Spin conditions in density-matrix bounds: HMgBe with Mg–Be at 4.4 Å, (3e, 7o)

The model geometry is linear, with these bond lengths in Å: Mg–Be 2.59; Mg–H 1.72. From there Mg–Be is set to 4.4 Å, the pieces moving rigidly. H is the Coulomb Hamiltonian of 3 electrons in the 7 natural orbitals of a ²A₁ CASSCF/cc-pVDZ solution, with 7 inner orbitals (5 a₁, 1 b₁, 1 b₂) kept full. This finite model is defined by its integrals in double precision, and its lower bounds say nothing about the continuum.

Orbitals (C2v labels; main atomic weights; outer means beyond the valence shells):
1 (a₁): Be 2sσ
2 (a₁): σ on Mg; Mg 3s 60%, Mg 3p 26%
3 (b₁), 4 (b₂): Be 2pπ
5 (a₁): Be 2pσ
6 (b₁), 7 (b₂): partly outer Mg pπ

The determinant Φ with occupations |2100000⟩ and unpaired spins up lies at −214.7184 hartree. E is H's lowest doublet eigenvalue, in millihartree (mEh) from there, and −E will be called the correlation energy. How much does each way of imposing the spin tighten the lower bound, and can the bounds order the doublet and the quartet of this H?

Energy bounds are rounded outwards (lower ones down, upper ones up). The gaps and percentages that follow come from the printed numbers, and are rounded up where marked ≤.

⟨H⟩ is linear in the one- and two-electron density matrices (the moments), so its minimum under conditions that every state obeys is a lower bound, here certified in interval arithmetic. The minimizing moments are called the optimum. With annihilators a, occupations n = a†a and their total N, ⟨B†B⟩ ≥ 0 for any linear combination B of monomials aa (D), a†a† (Q) or a†a (G). For aaa (T1) or a†aa (T2), the three-electron terms cancel in ⟨B†B + BB†⟩ ≥ 0. T2′ is ⟨B†B + CC†⟩ ≥ 0, where C is of type a†aa and B adds single annihilators to it.

Full CI (32 ²A₁ functions) gives a state Ψ with the leading weights |2100000⟩ 0.901, |0120000⟩ 0.032, |0102000⟩ 0.032, |0100200⟩ 0.028, |1100100⟩ 0.0021, |0200100⟩ 0.0018 and occupations 1.808, 0.999, 0.066, 0.066, 0.061, 0.001, 0.001. Ψ proves E ≤ −44.102 and is numerically exact, so a lower bound's gap to that is its own slack. The lowest quartet (⁴B₁, led by |1110000⟩ 0.991, |1100010⟩ 0.0056) is at most 64.846.

With only ⟨X(N − 3)⟩ = 0, for X = 1 or a†a, every spin is admitted. ⟨X(S_z − 1/2)⟩ = 0 admits every S ≥ 1/2. ⟨S²⟩ = 3/4 can also be put on spin-averaged moments. One can also fix ⟨S²⟩ together with any S_z of the doublet. In the top component, S_z = 1/2, which is Ψ's and has 2 ↑ and 1 ↓ electrons, ⟨S₋S₊⟩ = 3/4 − 1/2×3/2 = 0, so ⟨XS₊⟩ = 0 as well.

Lower bounds on E, with gaps over the correlation energy:
imposed | moments | DQG | DQG+T1 | DQG+T1+T2′ | seconds | ⟨S²⟩ at DQG
no spin | 209 | −44.802 (1.6%) | −44.701 (1.4%) | −44.111 (0.020%) | 0.1/0.2/0.9 | 0.63
S², averaged | 209 | −44.593 (1.1%) | −44.568 (1.1%) | −44.109 (0.016%) | 0.09/0.2/0.9 | 0.75
S_z = 1/2 alone | 503 | −44.141 (0.088%) | −44.141 (0.088%) | −44.103 (≤ 0.0023%) | 0.4/0.7/3.4 | 0.75
S², S_z = 1/2, S₊ | 503 | −44.141 (0.088%) | −44.141 (0.088%) | −44.103 (≤ 0.0023%) | 0.3/0.6/3.3 | 0.75

The top component closes 92% of the averaged DQG gap.

Even in the top component, the DQG optimum violates T2, for example on orbitals 2 [σ on Mg], 3 [Be 2pπ] and 6 [partly outer Mg pπ]. Take B₁ = a†₃↓a₆↑a₂↑ and B₂ = a†₃↓a₃↑a₂↑ (braces are anticommutators).
rounded mean of | Ψ | DQG
{B₁†, B₁} = n₂↑(1−n₃↓)n₆↑ + (1−n₂↑)n₃↓(1−n₆↑) = n₃↓ − n₂↑n₃↓ + n₂↑n₆↑ − n₃↓n₆↑ | 0.00092 | 0.00091
{B₂†, B₂} = n₂↑n₃↑(1−n₃↓) + (1−n₂↑)(1−n₃↑)n₃↓ | 0.00025 | 0.00022
{B₁†, B₂} = [n₂↑(1−n₃↓) − (1−n₂↑)n₃↓]a†₆↑a₃↑ = (n₂↑ − n₃↓)a†₆↑a₃↑ | 0.00048 | 0.00051
For B = B₁ − 2B₂, the last column gives ⟨B†B + BB†⟩ = 0.00091 + 4×0.00022 − 4×0.00051 = −0.00025, against 0.00000 in Ψ. Alone, this 2×2 block gains next to nothing.

With averaged moments, the DQG optimum violates T1, for example on orbitals 1 [Be 2sσ], 2 [σ on Mg], 3, 4 [Be 2pπ] and 5 [Be 2pσ]. Take B₁ = a₅↓a₅↑a₃↑, B₂ = a₄↓a₄↑a₃↑, B₃ = a₃↑a₁↓a₁↑ and B₄ = a₃↑a₂↓a₂↑.
rounded mean of | averaged Ψ | DQG
{B₁†, B₁} = n₃↑n₅↑n₅↓ + (1−n₃↑)(1−n₅↑)(1−n₅↓) = 1 − n₃↑ − n₅↑ − n₅↓ + n₃↑n₅↑ + n₃↑n₅↓ + n₅↑n₅↓ | 0.93473 | 0.93467
{B₂†, B₂} = n₃↑n₄↑n₄↓ + (1−n₃↑)(1−n₄↑)(1−n₄↓) | 0.93396 | 0.93343
{B₃†, B₃} = n₁↑n₁↓n₃↑ + (1−n₁↑)(1−n₁↓)(1−n₃↑) | 0.06147 | 0.06258
{B₄†, B₄} = n₂↑n₂↓n₃↑ + (1−n₂↑)(1−n₂↓)(1−n₃↑) | 0.00229 | 0.00362
{B₁†, B₂} = [n₃↑ + (1−n₃↑)]a†₅↑a†₅↓a₄↓a₄↑ = a†₅↑a†₅↓a₄↓a₄↑ | 0.03050 | 0.03044
{B₁†, B₃} = [n₃↑ + (1−n₃↑)]a†₅↑a†₅↓a₁↓a₁↑ = a†₅↑a†₅↓a₁↓a₁↑ | −0.15827 | −0.15968
{B₁†, B₄} = [n₃↑ + (1−n₃↑)]a†₅↑a†₅↓a₂↓a₂↑ = a†₅↑a†₅↓a₂↓a₂↑ | −0.00044 | −0.00034
{B₂†, B₃} = [n₃↑ + (1−n₃↑)]a†₄↑a†₄↓a₁↓a₁↑ = a†₄↑a†₄↓a₁↓a₁↑ | −0.16938 | −0.17031
{B₂†, B₄} = [n₃↑ + (1−n₃↑)]a†₄↑a†₄↓a₂↓a₂↑ = a†₄↑a†₄↓a₂↓a₂↑ | −0.00040 | 0.00101
{B₃†, B₄} = [n₃↑ + (1−n₃↑)]a†₁↑a†₁↓a₂↓a₂↑ = a†₁↑a†₁↓a₂↓a₂↑ | −0.00028 | −0.00530
For B = B₁ + B₂ + 6B₃ + 7B₄, the last column gives ⟨B†B + BB†⟩ = 0.93467 + 0.93343 + 36×0.06258 + 49×0.00362 + 2×0.03044 − 12×0.15968 − 14×0.00034 − 12×0.17031 + 14×0.00101 − 84×0.00530 = −0.03646, against 0.28774 in the averaged Ψ.

With averaged moments, the DQG optimum violates T2, for example on orbitals 1 [Be 2sσ] and 2 [σ on Mg]. For B = a†₁↓a₂↑a₁↑, {B†, B} = n₁↑(1−n₁↓)n₂↑ + (1−n₁↑)n₁↓(1−n₂↑) = n₁↓ − n₁↑n₁↓ + n₁↑n₂↑ − n₁↓n₂↑ has the mean 0.002 in the averaged Ψ, but −0.007 in that optimum.

The quartet is bounded with averaged moments and ⟨S²⟩ = 15/4. With the top component's bounds and the two trial energies, that encloses its height above the doublet.
conditions | quartet ≥ | at least | at most
DQG | 64.766 | 64.766 − (−44.102) = 108.868 | 64.846 − (−44.141) = 108.987
DQG+T1 | 64.766 | 64.766 − (−44.102) = 108.868 | 64.846 − (−44.141) = 108.987
DQG+T1+T2′ | 64.841 | 64.841 − (−44.102) = 108.943 | 64.846 − (−44.103) = 108.949
DQG proves that the doublet is the lower of the two in these orbitals, and the last rung pins the splitting to a width of 0.006, or 0.0055% of the trial energies' difference.